Building Bazley's bound for ¹A₁, ³B₂ and ¹B₂ in He₃⁴⁺ beside a charge −1/2 (centred triangle, R = 1.25 bohr)

Two electrons move in the continuum around fixed point charges: He(2), He(3) and X form an equilateral triangle, at a distance R from He(1) at its centre, where R = 1.25. In atomic units Ĥ = h₁ + h₂ + 1/r₁₂, with h = −∇²/2 − 2/r_He(1) − 2/r_He(2) − 2/r_He(3) + (1/2)/r_X. Energies omit the Coulomb energy among the centres, −1/1.25 + 2·4/1.25 − 2·1/2.165 + 4/2.165 ≈ 6.524. The point group is C2v, with He(1) at (0, 0, 0.29), He(2) at (0, 1.08, −0.34), He(3) at (0, −1.08, −0.34) and X at (0, 0, 1.54). In each of the sectors ¹A₁ (totally symmetric), ³B₂ (transforming like y) and ¹B₂, the levels are E₀ ≤ E₁ ≤ …, with each multiplet counted once. Which configurations carry the lower bound on E₀?

Bounds are rounded outwards (lower ones down, upper ones up). Gaps and percentages come from the printed numbers.

The states of h below −0.75 are counted by the eigenvalues above 1 of its Birman–Schwinger kernel. Expanding that in 2024 Sturmians, with a bound on the rest, shows that eigenvalue number 30 is at most 0.983, so there are only 29: 12×a₁ + 7×b₂ + 7×b₁ + 3×a₂. Gaussian orbitals |i⟩ approximate those, and 5×a₁ + 3×b₂ + 3×b₁ + a₂ more, marked °, allow for correlation. Bounds on their residuals prove h ≥ Σ eᵢ|i⟩⟨i| − 0.75(1 − P), where P projects on all 41. These are the main ones used below, with their radius about the centre of |charge|, their mean inverse distance from each kind of centre (which shows where they sit) and their e:

orbital | √⟨r²⟩ | ⟨1/r_He(1)⟩ | ⟨1/r_He(2)⟩ | ⟨1/r_X⟩ | e
1a₁ | 0.910 | 1.72 | 1.02 | 0.63 | −5.121
1b₂ | 1.30 | 0.83 | 1.36 | 0.48 | −4.112
2a₁ | 1.29 | 1.42 | 1.08 | 0.60 | −3.338
3a₁ | 1.6 | 0.72 | 0.74 | 0.49 | −2.317
4a₁ | 2.2 | 0.57 | 0.56 | 0.47 | −1.902
2b₂ | 2.0 | 0.64 | 0.62 | 0.51 | −1.769
3b₂ | 2.7 | 0.45 | 0.53 | 0.36 | −1.619
8a₁ | 4.1 | 0.32 | 0.33 | 0.29 | −1.030
7b₂ | 4.8 | 0.27 | 0.30 | 0.24 | −0.899
13a₁° | 2.5 | 0.86 | 0.77 | 0.48 | −0.633
14a₁° | 2.5 | 0.75 | 0.88 | 0.45 | −0.399
10b₂° | 2.7 | 0.63 | 1.11 | 0.41 | −0.185

Without repulsion a configuration has its bare energy, the sum of its e. A state with an electron outside P is only known to lie above −5.121 − 0.75 = −5.871, a ceiling on every bound from these orbitals. Bazley's projection restores part of the repulsion: by Cauchy–Schwarz, 1/r₁₂ is at least the operator that is (Q r₁₂ Q)⁻¹ on a set Q of configurations and 0 elsewhere, so that replacement lowers every level. A bound is set either by an eigenvalue of the matrix inside Q or by something left outside. Q starts from the lowest configuration. Each later step adds the lowest one outside if that holds the bound down, and otherwise the one that gains most at that step. The first few give a certificate: with their bare energies D on a diagonal and a rounded matrix M ≥ Q r₁₂ Q, completing squares in D + M⁻¹ − x leaves as many negative ones as there are eigenvalues below x. That is done with the exact M⁻¹ and shown rounded, without terms under 0.0005, and rounding M and x can leave it a little below the table's row for the same configurations. The conclusions use each table's last row, and not these short certificates.

¹A₁ has 17·18/2 (a₁⊗a₁) + 10·11/2 (b₂⊗b₂) + 10·11/2 (b₁⊗b₁) + 4·5/2 (a₂⊗a₂) = 273 configurations. From above, 256 correlated Gaussians give −9.2062, which leaves 1.0358 to recover from bare (1a₁)².

added to Q | its bare energy | bound set by | E₀ ≥ | recovered
(1a₁)² | −5.121 − 5.121 = −10.242 | Q's matrix | −9.385 | 82.7%
(1b₂)² | −4.112 − 4.112 = −8.224 | Q's matrix | −9.360 | 85.2%
1a₁ 2a₁ | −5.121 − 3.338 = −8.459 | Q's matrix | −9.343 | 86.8%
(2a₁)² | −3.338 − 3.338 = −6.676 | Q's matrix | −9.329 | 88.1%
1a₁ 4a₁ | −5.121 − 1.902 = −7.023 | Q's matrix | −9.320 | 89.0%
1a₁ 14a₁° | −5.121 − 0.399 = −5.520 | Q's matrix | −9.316 | 89.4%
1a₁ 8a₁ | −5.121 − 1.030 = −6.151 | Q's matrix | −9.311 | 89.9%
all 273 |  | Q's matrix | −9.257 | 95.1%

For the first three, with x = −9.345:

rows of M | rows of M⁻¹, to four decimals | diagonal of D + M⁻¹ − x
1.168  −0.290  0.270 | 0.9226  0.1282  −0.1498 | 0.0256
−0.290  1.589  −0.426 | 0.1282  0.7079  0.2056 | 1.8289
0.270  −0.426  1.298 | −0.1498  0.2056  0.8691 | 1.7551

The quadratic form is about 1.829(v₂ + 0.070v₁ + 0.112v₃)² + 1.732(v₃ − 0.095v₁)² + 0.0011v₁². Outside Q nothing is below 1a₁ 3a₁ at −7.438, so E₀ ≥ −9.345, against the table's −9.343.

³B₂ has 17·10 (a₁⊗b₂) + 10·4 (b₁⊗a₂) = 210 configurations. From above, 256 correlated Gaussians give −8.5896, which leaves 0.6434 to recover from bare 1a₁ 1b₂.

added to Q | its bare energy | bound set by | E₀ ≥ | recovered
1a₁ 1b₂ | −5.121 − 4.112 = −9.233 | Q's matrix | −8.660 | 89.1%
1b₂ 2a₁ | −4.112 − 3.338 = −7.450 | Q's matrix | −8.645 | 91.4%
1b₂ 3a₁ | −4.112 − 2.317 = −6.429 | Q's matrix | −8.637 | 92.6%
1a₁ 3b₂ | −5.121 − 1.619 = −6.740 | Q's matrix | −8.633 | 93.3%
1a₁ 10b₂° | −5.121 − 0.185 = −5.306 | Q's matrix | −8.630 | 93.7%
1a₁ 7b₂ | −5.121 − 0.899 = −6.020 | Q's matrix | −8.628 | 94.0%
1b₂ 13a₁° | −4.112 − 0.633 = −4.745 | Q's matrix | −8.626 | 94.3%
all 210 |  | Q's matrix | −8.607 | 97.3%

For the first three, with x = −8.638:

rows of M | rows of M⁻¹, to four decimals | diagonal of D + M⁻¹ − x
1.746  −0.358  −0.259 | 0.6044  0.1040  0.0695 | 0.0094
−0.358  1.964  0.174 | 0.1040  0.5310  −0.0328 | 1.7190
−0.259  0.174  1.993 | 0.0695  −0.0328  0.5137 | 2.7227

The quadratic form is about 2.723(v₃ + 0.026v₁ − 0.012v₂)² + 1.719(v₂ + 0.061v₁)² + 0.0012v₁². Outside Q nothing is below 1a₁ 2b₂ at −6.890, so E₀ ≥ −8.638, against the table's −8.637.

¹B₂ has 17·10 (a₁⊗b₂) + 10·4 (b₁⊗a₂) = 210 configurations. From above, 256 correlated Gaussians give −8.1996, which leaves 1.0334 to recover from bare 1a₁ 1b₂.

added to Q | its bare energy | bound set by | E₀ ≥ | recovered
1a₁ 1b₂ | −5.121 − 4.112 = −9.233 | Q's matrix | −8.375 | 83.0%
1b₂ 2a₁ | −4.112 − 3.338 = −7.450 | Q's matrix | −8.356 | 84.9%
1a₁ 3b₂ | −5.121 − 1.619 = −6.740 | Q's matrix | −8.341 | 86.3%
1b₂ 4a₁ | −4.112 − 1.902 = −6.014 | Q's matrix | −8.332 | 87.2%
1a₁ 10b₂° | −5.121 − 0.185 = −5.306 | Q's matrix | −8.323 | 88.1%
1a₁ 7b₂ | −5.121 − 0.899 = −6.020 | Q's matrix | −8.314 | 88.9%
1b₂ 14a₁° | −4.112 − 0.399 = −4.511 | Q's matrix | −8.308 | 89.5%
all 210 |  | Q's matrix | −8.255 | 94.6%

For the first three, with x = −8.343:

rows of M | rows of M⁻¹, to four decimals | diagonal of D + M⁻¹ − x
1.166  −0.243  −0.260 | 0.9103  0.1640  0.0827 | 0.0203
−0.243  1.303  0.090 | 0.1640  0.7988  −0.0109 | 1.6918
−0.260  0.090  2.684 | 0.0827  −0.0109  0.3810 | 1.9840

The quadratic form is about 1.984(v₃ + 0.042v₁ − 0.005v₂)² + 1.692(v₂ + 0.097v₁)² + 0.0008v₁². Outside Q nothing is below 1a₁ 2b₂ at −6.890, so E₀ ≥ −8.343, against the table's −8.341.

Taking out of the full Q every configuration with an orbital of one symmetry lowers the bounds by:

orbitals | ¹A₁ | ³B₂ | ¹B₂
a₁ | 0.985 (to bare (1a₁)²) | 0.626 (to bare 1a₁ 1b₂) | 0.978 (to bare 1a₁ 1b₂)
b₂ | 0.037 | 0.626 (to bare 1a₁ 1b₂) | 0.978 (to bare 1a₁ 1b₂)
b₁ | 0.011 | 0.002 | 0.010
a₂ | 0.001 | 0.002 | 0.010

The full bounds took 32 s. In the vector that attains each (uncertified), the slack comes from the projected repulsion and from replacing h by e. Those two parts reach from the unrounded bound up to that vector's own true energy, and so need not add up to the gap to the Gaussians' upper bound. That gap is also given relative to the ionization energy (the ion's ground energy, from a separate trial function, less this level's upper bound: −5.113 + 9.206 = 4.093 for ¹A₁, −5.113 + 8.589 = 3.476 for ³B₂, −5.113 + 8.199 = 3.086 for ¹B₂).

sector | leading weights | true − projected repulsion | ⟨h₁ + h₂⟩ − bare | gap
¹A₁ | (1a₁)² 0.965, 1a₁ 2a₁ 0.015, (1b₂)² 0.012 | 0.9502 − 0.9080 = 0.0422 | 0.0151 | 0.0508 (1.2%)
³B₂ | 1a₁ 1b₂ 0.991, 1b₂ 2a₁ 0.0052, 1b₂ 3a₁ 0.0010 | 0.6127 − 0.6078 = 0.0049 | 0.0129 | 0.0174 (0.50%)
¹B₂ | 1a₁ 1b₂ 0.973, 1b₂ 2a₁ 0.014, 1a₁ 3b₂ 0.0049 | 0.9604 − 0.9147 = 0.0457 | 0.0162 | 0.0554 (1.8%)